The order of the low levels of He₄⁶⁺ (right-angled pyramid, R = 1.25 bohr)

Two electrons move in the continuum around fixed nuclei: He(2), He(3) and He(4) are each a distance R from He(1), in three perpendicular directions, where R = 1.25. In atomic units Ĥ = h₁ + h₂ + 1/r₁₂, with h = −∇²/2 − 2/r_He(1) − 2/r_He(2) − 2/r_He(3) − 2/r_He(4). Energies omit the nuclear repulsion, 3·4/1.25 + 3·4/1.7678 ≈ 16.388. The point group is C3v, with He(1) at (0, 0, −0.54), He(2) at (1.02, 0, 0.18), He(3) at (−0.51, 0.88, 0.18) and He(4) at (−0.51, −0.88, 0.18). Levels are numbered 1¹A₁, 2¹A₁, … in each sector. How much of their order can be proved?

Bounds are rounded outwards (lower ones down, upper ones up). Gaps come from the printed numbers.

The states of h below −1.69 are counted by the eigenvalues above 1 of its Birman–Schwinger kernel. Expanding that in 2024 Sturmians, with a bound on the rest, shows that eigenvalue number 27 is at most 0.959, so there are only 26: 9×a₁ + 8×e + a₂. Gaussian orbitals |i⟩ approximate those, and 3×a₁ + 2×e more allow for correlation. Bounds on their residuals prove h ≥ Σ eᵢ|i⟩⟨i| − 1.69(1 − P), where P projects on all 33. These are the main ones used below, with their radius about the centre of charge, their mean inverse distance from each kind of centre (which shows where they sit) and their e:

orbital | √⟨r²⟩ | ⟨1/r_He(1)⟩ | ⟨1/r_He(2)⟩ | e
1a₁ | 0.870 | 1.73 | 0.96 | −7.177
1e | 1.20 | 0.85 | 1.14 | −5.546
2a₁ | 1.15 | 1.54 | 0.91 | −5.088
3a₁ | 1.57 | 0.85 | 0.73 | −3.669
2e | 1.6 | 0.75 | 0.75 | −3.421
4a₁ | 1.8 | 0.64 | 0.64 | −3.091
3e | 1.7 | 0.70 | 0.63 | −3.011

Without repulsion a configuration has its bare energy, the sum of its e. A state with an electron outside P is only known to lie above −7.177 − 1.69 = −8.867, a ceiling on every bound from these orbitals. Bazley's projection restores part of the repulsion: by Cauchy–Schwarz, 1/r₁₂ is at least the operator that is (Q r₁₂ Q)⁻¹ on a set Q of configurations and 0 elsewhere, so that replacement lowers every level. Here Q holds all 1089 products, and the true Ĥ in the same space gives upper bounds (28 s). Each gap is relative to the level's distance below the one-electron ion at −7.175.

level | leading configuration (uncertified) | its bare energy | lower | upper | gap
1¹A₁ | (1a₁)² 97% | −7.177 − 7.177 = −14.354 | −13.315 | −13.255 | 0.99%
1³E | 1a₁ 1e over 99% | −7.177 − 5.546 = −12.723 | −12.035 | −12.009 | 0.54%
1¹E | 1a₁ 1e 96% | −7.177 − 5.546 = −12.723 | −11.816 | −11.738 | 1.7%
1³A₁ | 1a₁ 2a₁ over 99% | −7.177 − 5.088 = −12.265 | −11.533 | −11.507 | 0.60%
2¹A₁ | 1a₁ 2a₁ 92% | −7.177 − 5.088 = −12.265 | −11.250 | −11.148 | 2.6%
1³A₂ | (1e)² over 99% | −5.546 − 5.546 = −11.092 | −10.492 | −10.466 | 0.79%
2¹E | (1e)² 81% | −5.546 − 5.546 = −11.092 | −10.368 | −10.317 | 1.6%
3¹A₁ | 1a₁ 3a₁ 48% | −7.177 − 3.669 = −10.846 | −10.219 | −10.137 | 2.8%
2³A₁ | 1a₁ 3a₁ 98% | −7.177 − 3.669 = −10.846 | −10.203 | −10.179 | 0.80%
4¹A₁ | 1a₁ 3a₁ 47% | −7.177 − 3.669 = −10.846 | −10.015 | −9.936 | 2.9%
2³E | 1e 2a₁ 99% | −5.546 − 5.088 = −10.634 | −9.986 | −9.955 | 1.1%
3³E | 1a₁ 2e 98% | −7.177 − 3.421 = −10.598 | −9.959 | −9.930 | 1.1%
3¹E | 1a₁ 2e 69% | −7.177 − 3.421 = −10.598 | −9.942 | −9.904 | 1.4%
4¹E | 1e 2a₁ 38% | −5.546 − 5.088 = −10.634 | −9.766 | −9.673 | 3.7%
3³A₁ | 1a₁ 4a₁ 97% | −7.177 − 3.091 = −10.268 | −9.710 | −9.689 | 0.84%
5¹A₁ | 1a₁ 4a₁ 84% | −7.177 − 3.091 = −10.268 | −9.683 | −9.625 | 2.4%
4³E | 1a₁ 3e 97% | −7.177 − 3.011 = −10.188 | −9.600 | −9.575 | 1.0%
5¹E | 1a₁ 3e 68% | −7.177 − 3.011 = −10.188 | −9.540 | −9.477 | 2.7%

The same calculation puts every other level at −9.349 or above, so exactly 5·1 + 5·2 + 4·3 + 4·6 = 51 states lie lower, counting each level's spin and spatial degeneracy. The proved order is 1¹A₁ < 1³E < 1¹E < 1³A₁ < 2¹A₁ < 1³A₂ < 2¹E < {3¹A₁, 2³A₁} < {4¹A₁, 2³E, 3³E, 3¹E} < {4¹E, 3³A₁, 5¹A₁} < 4³E < 5¹E, with chains of overlapping enclosures in braces. Within braces, 2³E lies below 3¹E; 3³A₁ lies below 5¹A₁.

Separate Temple–Lehmann bounds with correlated Gaussians narrow 1¹A₁ to [−13.261749, −13.2616899], 1³E to [−12.012296, −12.012008], 1¹E to [−11.750049, −11.749480] and 2¹A₁ to [−11.16306, −11.16273].

Where one configuration makes up at least half of both a triplet and a singlet of the same symmetry, the best of these enclosures test Hund's rule. The means are those of the pure configuration in each spin:

configuration | levels | ⟨r₁₂⟩ | ⟨1/r₁₂⟩ | singlet − triplet | lower level
1a₁ 1e | 1³E, 1¹E | 1.56, 1.21 | 0.723, 1.07 | [0.261959, 0.262816] | triplet
1a₁ 2a₁ | 1³A₁, 2¹A₁ | 1.47, 1.17 | 0.770, 1.22 | [0.34394, 0.37027] | triplet
1a₁ 2e | 3³E, 3¹E | 1.68, 1.63 | 0.689, 0.788 | [−0.012, 0.055] | undecided
1a₁ 4a₁ | 3³A₁, 5¹A₁ | 1.94, 1.92 | 0.599, 0.660 | [0.006, 0.085] | triplet
1a₁ 3e | 4³E, 5¹E | 1.83, 1.81 | 0.635, 0.695 | [0.035, 0.123] | triplet